Bosons with frustrated hopping on the triangular lattice at filling 1/3

Each site of the infinite triangular lattice holds any number of bosons, n = b†b. A site has 6 neighbours.
H = Σ_⟨ij⟩ K_ij + Σ u_i, with K_ij = b_i†b_j + h.c. and u = 30n(n − 1).
Bound e, the lowest energy per site at mean density ⟨n⟩ = 1/3.

Bounds and percentage ranges are rounded outwards (lower ends down, upper ends up). Gaps and other percentages come from the printed numbers.

Anderson's bound writes H as a sum of overlapping cluster Hamiltonians h, each at least its lowest level. A chemical potential handles the density: replacing u by v = u + 6n shifts e by 2. Each h conserves N = Σ n, so small N can be diagonalized (levels at or near the minimum are rounded down, to certified floors). For the tail of large N, h is bounded by a sum of one-site floors, since ±K_ij ≤ n_i + n_j.
A bond has h = K₁₂ + (1/6)(v₁ + v₂). On |0, 2⟩, |1, 1⟩, |2, 0⟩ it is [12, √2, 0; √2, 2, √2; 0, √2, 12]. For N = 0…2 the lowest levels are 0, −0.0001, 1.615. For whole n the floor is 5n² − 5n ≥ 0 on each end, so h ≥ 0 for all N. So e ≥ −2 + 3 × (−0.0001) ≥ −2.001.

For the star of bonds around a site, let h be 0.51u + 1.56n at the centre, plus the mean of 0.49u + 1.15n + 3K over its 6 neighbours. For N = 0…7 the lowest levels are 0, −0.527, −0.7086, −0.7086, −0.56, −0.26, 0.244, 1.866. For whole n the floor is 15.3n² − 16.74n ≥ 3n − 4.44 on the centre and 2.45n² − (331/120)n ≥ 3n − 397/120 on each of 6 tips, so h ≥ 3N − 24.29, which is at least −0.29 from N = 8 on. The stars add up to H with u replaced by u + 2.71n, so e ≥ −271/300 − 0.7086 ≥ −1.612.

Trial states bound e from above. The best Gutzwiller product of one-site states that was found has probabilities P(0), P(1), … ≈ 0.667, 0.333, <0.001, … with |⟨b⟩| = 0.49; its phases are optimized over a 3-site cell. From its unrounded amplitudes, on-site energy 0.0213 and hopping −0.7097 give e ≤ −0.688. Products of clusters of 2 sites, holding 1/6 of the bonds, give −0.693. Those of 3 sites, holding 1/3 of the bonds, give −0.699.

In the table, a cluster's bonds first have equal weights within a class, each with its share of its ends. Then each u, n and bond gets its own weight. The chemical potential is optimized for every entry. Sectors up to the listed N are certified one by one. A star's rim is the bonds among its tips. Gaps from the reweighted bounds to −0.699 are relative to T = 0.720, the size of the hopping energy in the cluster product.
clusters | sites | N ≤ | states in the largest sector | e ≥ (equal) | e ≥ (reweighted) | gap | seconds
bonds | 2 | 24 | 25 | −2.001 | −2.001 | 181% | 0.1
pairs of adjacent bonds | 3 | 4 | 15 | −2.001 | −2.001 | 181% | 0.05
triangles | 3 | 4 | 15 | −1.001 | −1.001 | 42% | 0.03
two triangles on one bond | 4 | 5 | 56 | −1.141 | −0.887 | 26% | 0.2
stars | 7 | 8 | 3003 | −1.621 | −1.612 | 127% | 16
stars with their rims | 7 | 8 | 3003 | −1.004 | −0.820 | 17% | 14

Once averaged over the lattice's symmetries, a state has the same ⟨n⟩, ⟨u⟩ and ⟨K⟩ throughout each class, and reweighting exploits that. The optimum of the equally weighted stars with their rims has these uncertified averages:
part | averages | its best share of the class's u or K
α: 1 site of degree 6 | ⟨n⟩ = 0.01, ⟨u⟩ = 0.002 | 0.19
β: 6 sites of degree 3 | ⟨n⟩ = 0.44, ⟨u⟩ = 0.040 | 0.81
6 bonds α–β | ⟨K⟩ = −0.02 | 0.67
6 bonds β–β | ⟨K⟩ = −0.67 | 0.33
After reweighting, ⟨u⟩ = 0.013 on sites and ⟨K⟩ = −0.28 on bonds. Leaving the weights of n, of u or of the bonds unoptimized gives −0.846, −0.820 or −0.945. With all weights free, also making equivalent sites agree on every P(n) up to n = 4 adds nothing visible. At the reweighted optimum (−0.820) the 7-site cluster has N = 2 and 3 with weights 0.67 and 0.33, and P(n) ≈ 0.667, 0.333, <0.001, … on a site of degree 6, against 0.667, 0.333, <0.001, … in the cluster product. Thus −0.820 ≤ e ≤ −0.699, and the Gutzwiller bound is too high by 1.5% to 19% of T.

With the hopping scaled by s, using reweighted stars with their rims:
s | e ≥ | Gutzwiller e ≤ | its largest |⟨b⟩|
1/4 | −0.203 | −0.168 | 0.48
1/2 | −0.407 | −0.338 | 0.48
3/4 | −0.613 | −0.512 | 0.48
5/4 | −1.029 | −0.867 | 0.49
3/2 | −1.240 | −1.048 | 0.49
2 | −1.665 | −1.418 | 0.50
As e is concave in s, the true hopping energy at s = 1 is at least (−1.665 + 0.699)/1 = −0.966 and at most (−0.699 + 0.203)/0.75 < −0.661.